Diffusion coefficient of a lattice gas whose particles have two internal states

Each site of an infinite chain is empty (0) or holds one particle, in state X or Y. Strings of adjacent sites change at these rates, which add where two rules make the same change:
X0 ⇌ 0X: 1 both ways
X ⇌ Y: 2 forward, 4/3 back
XY ⇌ YY: 1 forward, 2/3 back
YX ⇌ YY: 1 forward, 2/3 back
In equilibrium the sites are independent, and 0, X, Y have probabilities 1/6, 1/3, 1/2. Particles are conserved, so there is no gap: if nothing else is conserved, hydrodynamics predicts that a wave of small wave number k relaxes at the rate Dk². Bound the Green–Kubo coefficient D.

Bounds are rounded outwards (lower ones down, upper ones up). Percentages come from the printed bounds, and the one after “at least” is rounded down.

The density is 5/6, and the particle number's variance per site is χ = 5/36. By the Varadhan–Spohn formula, Dχ is the infimum of ΣPc(d + δG)². The sum is over the forward moves, of probability P, rate c and particle displacement d, and δG is the change in any weighted count G of local patterns. G = 0 gives Dχ ≤ (1/18) = 1/18, so D ≤ 2/5.

Upper bounds. Let N count a pattern, with * for any site. Scaling one count optimally removes b²/A, where b = ΣPc·d·δG and A = ΣPc·δG². For G = N(XY) − N(YX), the flux Pc splits by (d, δG), apart from (0, 0), as (0, −1): 13/108, (0, 1): 13/108, (1, 0): 1/72, (1, 1): 1/36, (1, 2): 1/72. The distinct gains from a pattern of up to 3 sites that contains no 0, alone or less its mirror image:
G | b | A | D ≤
N(XY) | 1/36 | 5/9 | 0.3900
N(XXY) | 1/108 | 22/81 | 0.3978
N(XYY) | 1/72 | 7/18 | 0.3965
N(XY) − N(YX) | 1/18 | 35/108 | 0.3315
N(XXY) − N(YXX) | 1/54 | 155/972 | 0.3846
N(XYY) − N(YYX) | 1/36 | 139/432 | 0.3828
Together, N(XY) − N(YX) and N(XXY) − N(YXX) have A = [[315,69], [69,155]]/972 and b = (1/18, 1/54). The weights −A⁻¹b = (−11/68, −3/68) remove b·A⁻¹b, and give D ≤ 0.3295.

Lower bounds. Take other reversible rates a, of either sign, on the same moves, such that forward minus backward rates in a window equal h(window less its last site) − h(window less its first). Then ΣPa·δG = 0 for every G, and Cauchy–Schwarz gives Dχ ≥ (ΣPad)²/Σ(Pa²/c).
With each rule padded to 2 sites (an odd extra site goes on the right), take a = 1 for X0→0X (c = 1), 1 for XY→YY (c = 3), −1 for YX→YY (c = 1), and otherwise 0. Here c counts only the rules as padded. Then h = [X], where brackets test a pattern. So Dχ ≥ (1/18)²/(5/18), and D ≥ 2/25.
With each rule padded to 3 sites (an odd extra site goes on the right), take a = 21 for X00→0X0 (c = 1), 21 for X0X→0XX (c = 1), 21 for X0Y→0XY (c = 1), 12 for 0XX→0YX (c = 2), 12 for 0XY→0YY (c = 2), −12 for XX0→XY0 (c = 2), −13 for YX0→YY0 (c = 3), −1 for YXX→YYX (c = 3), −1 for YXY→YYY (c = 3), 1 for XY0→YY0 (c = 1), 1 for XYX→YYX (c = 1), 1 for XYY→YYY (c = 1), and otherwise 0. Here c counts only the rules as padded. Then h = 21[X*] − 12[XX] − 12[XY] + 8[YX] + 8[YY]. So Dχ ≥ (7/6)²/(557/18), and D ≥ 0.3166.

Optimizing over all patterns, or all such rates, within a window:
sites | independent choices of a | D ≥ | D ≤ | seconds
2 | 1 | 0.08000 | 0.3315 | <0.01
3 | 3 | 0.3167 | 0.32903 | 0.01
4 | 10 | 0.3254 | 0.328969 | 0.05
5 | 28 | 0.32872 | 0.328968 | 0.6
6 | 87 | 0.328915 | – | 1

So 0.328915 ≤ D ≤ 0.328968, a width of 0.016% of the upper bound. The uncorrelated estimate G = 0 is too high by at least 21%. With the same rates at other densities (a on 5 sites, G on 4):
density | bound from G = 0 | D ≥ | D ≤
5/14 | 0.4000 | 0.3678 | 0.3680
5/8 | 0.4000 | 0.3453 | 0.3456
15/16 | 0.4000 | 0.3206 | 0.3210
45/46 | 0.4000 | 0.3175 | 0.3179